Delsarte–Yudin bounds for 23 axes on ℝP² with the Riesz repulsion 1/r⁵

N = 23 undirected axes in ℝ³ act as classical particles. Two at an angle θ have the distance r = sin θ. The energy E sums 1/r⁵ over all 253 pairs, and E₀ is its minimum.

Bounds are rounded outwards (lower ones down, upper ones up). Gaps come from the printed bounds, and shares of the gap are rounded so that they add up.

With t = cos²θ, a pair has f(t) = 1/(1 − t)^(5/2). The zonal polynomials of ℝP² are P₁ = (3t − 1)/2, P₂ = (35t² − 30t + 3)/8, P₃ = (231t³ − 315t² + 105t − 5)/16, P₄ = (6435t⁴ − 12012t³ + 6930t² − 1260t + 35)/128, P₅ = (46189t⁵ − 109395t⁴ + 90090t³ − 30030t² + 3465t − 63)/256, P₆ = (676039t⁶ − 1939938t⁵ + 2078505t⁴ − 1021020t³ + 225225t² − 18018t + 231)/1024, … By the addition theorem, each structure factor S_k = 1 + (2/23) Σ_pairs P_k(t) is a sum of squares. For h = Σ c_k P_k,
E = 264.5 c₀ − 11.5 h(1) + Σ_pairs (f − h) + 11.5 Σ_(k≥1) c_k S_k,
so E₀ ≥ 264.5 c₀ − 11.5 h(1) if h ≤ f and c₁, c₂, … ≥ 0.

Where should h touch f? The uniform moments are ⟨t^j⟩ = 1/3, 1/5, 1/7, 1/9, 1/11, 1/13, … If S₁ to S_m vanished, a particle's 22 partners would have Σ t^j = 23⟨t^j⟩ − 1 = 20/3, 18/5, 16/7, 14/9, 12/11, 10/13, … up to j = m. Rule m, the Gauss or Radau quadrature for these sums, puts w partners at each root t of a polynomial. As f's derivatives are nonnegative, its Hermite interpolant there is an h ≤ f. Each has c_k ≥ 0, and proves E₀ ≥ 11.5 Σ w f. The last column is the rule's own 1 + Σ w P_(m+1)(t), which no real configuration can make negative. All entries are calculated from the unrounded t and w.
m | polynomial | t (w) | f(t) | lower bound | S_(m+1)
1 | 33t − 10 | 10/33 (22) | 2.466 | 623 | −6.9
2 | t(50t − 27) | 0 (9.65), 0.540 (12.35) | 1.000, 6.968 | 1100 | −4.9
3 | 595t² − 450t + 39 | 0.100 (13.97), 0.656 (8.03) | 1.301, 14.46 | 1544 | −3.2
4 | t(819t² − 770t + 135) | 0 (5.82), 0.233 (10.08), 0.707 (6.11) | 1.000, 1.942, 21.53 | 1803.3 | −0.94
5 | 924t³ − 945t² + 210t − 5 | 0.027 (7.87), 0.280 (8.41), 0.716 (5.73) | 1.071, 2.273, 23.22 | 1846.4 | 3.5
At m = 6, the rule has a root outside (0, 1). Rule 5 has S₇ = 3.5, S₈ = −3.1, S₉ = 2.1, S₁₀ = −0.032, S₁₁ = 1.6.

For an explicit h of degree 5, round the nodes to 0.05, 0.05, 0.3, 0.3, 0.7, 0.7 (doubled where h is tangent). Calculated unrounded and shown to 3 decimals, f's divided differences are
order 0: 1.137, 1.137, 2.439, 2.439, 20.286, 20.286
order 1: 2.992, 5.21, 8.712, 44.617, 169.05
order 2: 8.872, 14.008, 89.763, 311.083
order 3: 20.541, 116.548, 553.299
order 4: 147.702, 671.926
order 5: 806.497
h = 1.137 + 2.992(t − 0.05) + 8.872(t − 0.05)² + 20.541(t − 0.05)²(t − 0.3) + 147.702(t − 0.05)²(t − 0.3)² + 806.497(t − 0.05)²(t − 0.3)²(t − 0.7)
= 0.9 + 7.33t − 71.381t² + 435.324t³ − 981.394t⁴ + 806.497t⁵
= 15.531 + 56.864 P₁ + 60.663 P₂ + 41.275 P₃ + 18.474 P₄ + 4.47 P₅.
Here f − h = (t − 0.05)²(t − 0.3)²(t − 0.7)² f⁽⁶⁾(ξ)/720 ≥ 0, h(1) = 197.277 and E₀ ≥ 1839.

Rule 5 violates S₈ ≥ 0. Linear programs go further, with h ≤ f proved in interval arithmetic.
degree | k > 5 held at S_k ≈ 0 | nearest shells t (w) with w ≥ 0.01, uncertified | lower bound | next S_k ≤ −0.002 (k ≤ 20) | seconds
8 | 8 | 0.096 (5.01), 0.304 (7.02), 0.717 (5.65) | 1852.4 | S₉ = −1.8 | 0.04
9 | 8, 9 | 0.186 (6), 0.351 (4.21), 0.719 (5.56) | 1857.4 | S₁₀ = −0.47 | 0.05
10 | 8, 9, 10 | 0.21 (6.36), 0.37 (3.3), 0.719 (5.54) | 1858.5 | S₁₃ = −0.65 | 0.04
13 | 8, 9, 10, 13 | 0.214 (6.3), 0.372 (3.19), 0.719 (5.53) | 1858.5 | S₁₆ = −0.73 | 0.09
20 | 8, 9, 10, 13, 16, 19, 20 | 0.22 (5.67), 0.374 (3.11), 0.719 (5.53) | 1858.5 | – | 0.1

The best of 1000 numerical descents has, numerically, the point group C2h, 14 kinds of site and the Delaunay coordinations 5 (×7), 6 (×15), 7 (×1), with t from 0 to 0.768. Its verified energy gives 1858.5 ≤ E₀ ≤ 1901.8. Relative to the upper bound, the gap is 67% at degree 1, 42% at 2, 19% at 3, 5.2% at 4, 2.9% at 5, 2.6% at 8, 2.3% at 9, 2.3% at 10, 2.3% at 13 and 2.3% at 20.

Of the remaining gap of 43.3, Σ (f − h) supplies 50.3% (all shares are uncertified, and from unrounded values). Here the trial's pairs are assigned to the relaxed optimum's nearest shell in t:
r | partners, relaxed | partners, trial | share of gap
0.530 | 5.53 | 5.74 | 49.5%
0.791 | 3.11 | 3.13 | 0.8%
0.883 | 5.67 | 3.74 | under 0.1%
0.919 | 0.94 | 3.13 | under 0.1%
0.977 | 2.35 | 1.04 | under 0.1%
0.997 | 3.11 | 2.78 | under 0.1%
1.000 | 1.28 | 2.43 | under 0.1%
The S_k supply 49.7%, with 7.3% from those that the next table leaves out. Forbidding P_k at degree 20 adds the last column to the relative gap. A 0 means zero within the solvers' tolerance.
k | c_k | relaxed S_k | trial S_k | share of gap | loss
1 | 62.2 | 0 | 1.3×10⁻⁵ | under 0.1% | 82%
2 | 67.7 | 0 | 0.0037 | 6.6% | 60%
3 | 47.6 | 0 | 0.0031 | 4.0% | 34%
4 | 22.7 | 0 | 0.011 | 6.9% | 14%
5 | 6.03 | 0 | 0.12 | 18.9% | 2.2%
6 | 0 | 4.0 | 3.9 | 0% | 0
7 | 0 | 1.5 | 1.1 | 0% | 0
8 | 0.921 | 0 | 0.25 | 6.0% | 0.43%

No slack term can exceed the gap, so a ground state has every r ≥ 0.38 (by interval bounds on the last f − h; the trial's least is 0.482) and S₁ ≤ 43.3/(11.5c₁) ≤ 0.061.